Proving which of two geometries is lower: Cl···Cl···SiH₃ with Cl1 2.14 Å from Cl2 and 3.33 Å from Si (doublet), in the valence orbitals of 6-31G

A. The reacting complex Cl···Cl···SiH₃, with Cl1 2.08 Å from Cl2 and 4.31 Å from Si, in a straight line. Its nuclei are fixed at these points, in Å:
Cl1 0 −0.772 0
Cl2 0 −2.852 0
Si 0 3.538 0
H4 −0.689 4.025 −1.193
H5 −0.689 4.025 1.193
H6 1.377 4.025 0
We keep 21 electrons in 15 localized ROHF/6-31G valence orbitals of the doublet, freeze 30 core electrons and leave out everything beyond the span of the intrinsic atomic orbitals (built on a minimal ANO-RCC basis). They are 10 filled, 1 half filled and 4 empty valence. Its Hartree–Fock energy is −1209.43540 hartree.

B. The reacting complex Cl···Cl···SiH₃, with Cl1 2.14 Å from Cl2 and 3.33 Å from Si, in a straight line. The nuclei that differ from A's are at Cl1 0 0.208 0; Cl2 0 −1.932 0. We keep 21 electrons in 15 localized ROHF/6-31G valence orbitals of the doublet, freeze 30 core electrons and leave out everything beyond the span of the intrinsic atomic orbitals (built on a minimal ANO-RCC basis). They are 10 filled, 1 half filled and 4 empty valence. Its Hartree–Fock energy is −1209.43638 hartree.

Each has a Hamiltonian H in its orbitals, defined by its integrals rounded to doubles. Let E(A) and E(B) be their lowest doublet energies, in this finite basis and not the continuum. They are in millihartree, each measured from its own Hartree–Fock energy as rounded above. Hartree–Fock means the solution that our iterations reach, which need not be the lowest. Bounds are proved, rounding errors included, and other numbers are only computed. The bounds on each energy are rounded outwards, and their sums and differences come from the printed numbers. A solve can stop short of its optimum, usually by under 0.1 millihartree, so two solves of the same program can differ slightly. We want the change in total energy from A to B, with the nuclei fixed. Hartree–Fock puts it at −0.98, so it is D = −0.98 + E(B) − E(A).

To gauge the correlation, we look at some of the strongest pair excitations, which move both electrons of a filled orbital i to an empty one a. Each couples to Hartree–Fock by K = (ia|ia) and lies Δ above it, so mixing in that one alone changes the energy by Δ/2 − √(Δ²/4 + K²).
A. Pair excitations: σ(Cl1–Cl2) → σ*(Cl1–Cl2) has K = 135 and Δ = 880, which give −20.2; σ(Si–H4) → σ*(Si–H4) has K = 120 and Δ = 1255, which give −11.4.
B. Pair excitations: σ(Cl1–Cl2) → σ*(Cl1–Cl2) has K = 129 and Δ = 832, which give −19.5; σ(Si–H5) → σ*(Si–H5) has K = 120 and Δ = 1256, which give −11.4.

A lower bound L comes from a semidefinite program that writes H − L as a sum of squares, plus terms that vanish at this electron number and spin. The P, Q and G conditions supply the squares O†O in which O is a sum of terms a_p a_q (P), of terms a†_p a†_q (Q), or of terms a†_p a_q and a constant (G). The T2′ condition supplies (C + u)†(C + u) + (C + v)(C + v)†, whose three-body parts cancel. Here C is a sum of cubic terms a†_p a_q a_r, and u and v are sums of single annihilators. We take the state with S_z = S, and use the terms of T2′ that change S_z by ½. The dual program minimizes the energy over one- and two-electron density matrices that give the vanishing terms a zero mean and no allowed square a negative one. No real state need have these relaxed density matrices. A square's mean is a quadratic form in its coefficients, so each condition says that this form's matrix has no negative eigenvalue. To write it, we normal-order the terms with respect to Hartree–Fock, and count distinct products of spin-orbital operators as orthonormal.

Upper bounds come from selected-CI trial states. For each energy we try two or more choices of orbitals and starting point, suggested by a rough solve with T2′ in full, and keep the most promising.

Errors don't cancel when we bound each energy separately: a lower bound on D needs lower bounds on the energies that it adds and upper bounds on those that it subtracts. We first compute a series of bounds on each energy, from cheap to costly. To see which of them matter for D, we then start from the cheapest and bring in the others one at a time. Each step goes where the slack is, as judged from the bounds already in use. We estimate each energy as its trial state's plus the second-order perturbation correction, and a bound's slack as its distance from that estimate. If a lower bound passes the estimate, we measure the slack from that bound instead. Where a second-order correction has too many terms to sum, we estimate it from a random sample of them. Until the sign of D is proved, we aim to prove the sign of its present estimate. A lower bound is raised by allowing T2′ on more index triples pqr, with any u and v. Occupied means filled or half filled in Hartree–Fock. We give the lowest eigenvalue of that T2′ matrix at the previous lower bound's relaxed density matrices, in thousandths. A negative eigenvalue is a violation, and any above −0.05 is shown as 0.

We start with the smallest trial states, and the lower bounds from P, Q and G alone:
energy | determinants | in | upper bound | correction | estimate | lower bound
E(A) | 2,000 | natural orbitals | −79.20 | −0.14 | −79.34 | −92.51
E(B) | 2,000 | natural orbitals | −82.29 | −0.31 | −82.60 | −98.69
So D ≥ −0.98 − 98.69 + 79.20 = −20.47 and D ≤ −0.98 − 82.29 + 92.51 = 9.24, and we estimate D ≈ −4.24.

Step 1, aiming to prove D < 0. The slack that we can reduce is 13.17 below E(A) and 0.31 above E(B).
We take the next lower bound on E(A), which allows T2′ on the 2783 triples with at least two indices occupied, where the lowest eigenvalue is −19.2. Then E(A) ≥ −80.94, which gains 11.57.
So D ≤ −0.98 − 82.29 + 80.94 = −2.33.

That proves that B lies below A. We go on to narrow the interval.

Step 2. The slack that we can reduce is 1.60 below E(A), 0.14 above E(A), 16.09 below E(B) and 0.31 above E(B).
We take the next lower bound on E(B), which allows T2′ on the 2783 triples with at least two indices occupied, where the lowest eigenvalue is −21.5. Then E(B) ≥ −84.96, which gains 13.73.
So D ≥ −0.98 − 84.96 + 79.20 = −6.74.

Step 3. The slack that we can reduce is 1.60 below E(A), 0.14 above E(A), 2.36 below E(B) and 0.31 above E(B).
We take the next lower bound on E(B), which allows T2′ on the 3135 triples with q or r occupied, where the lowest eigenvalue is −2.5. Then E(B) ≥ −83.42, which gains 1.54.
So D ≥ −0.98 − 83.42 + 79.20 = −5.20.

Step 4. The slack that we can reduce is 1.60 below E(A), 0.14 above E(A), 0.82 below E(B) and 0.31 above E(B).
We take the next lower bound on E(A), which allows T2′ on the 3135 triples with q or r occupied, where the lowest eigenvalue is −1.9. Then E(A) ≥ −79.87, which gains 1.07.
So D ≤ −0.98 − 82.29 + 79.87 = −3.40.

Step 5. The slack that we can reduce is 0.53 below E(A), 0.14 above E(A), 0.82 below E(B) and 0.31 above E(B).
We take the next lower bound on E(B), which allows T2′ on all 3375 triples, where the lowest eigenvalue is −0.9. Then E(B) ≥ −82.79, which gains 0.63.
So D ≥ −0.98 − 82.79 + 79.20 = −4.57.

Step 6. The slack that we can reduce is 0.53 below E(A), 0.14 above E(A) and 0.31 above E(B).
We take the next lower bound on E(A), which allows T2′ on all 3375 triples, where the lowest eigenvalue is −0.7. Then E(A) ≥ −79.45, which gains 0.42.
So D ≤ −0.98 − 82.29 + 79.45 = −3.82.

Step 7. The slack that we can reduce is 0.14 above E(A) and 0.31 above E(B).
We take the next trial state for E(B), of about 40,000 determinants. Then E(B) ≤ −82.61, which gains 0.32, and the correction of 0.00 makes the estimate −82.61.
So D ≤ −0.98 − 82.61 + 79.45 = −4.14.

Step 8. The slack that we can reduce is 0.14 above E(A).
We take the next trial state for E(A), of about 20,000 determinants. Then E(A) ≤ −79.33, which gains 0.13, and the correction of 0.00 makes the estimate −79.33.
So D ≥ −0.98 − 82.79 + 79.33 = −4.44.

In the end −4.44 ≤ D ≤ −4.14, which is about −2.8 to −2.6 kcal/mol. The estimated slack that remains is 0.30 in the lower bounds and 0.00 in the upper bounds.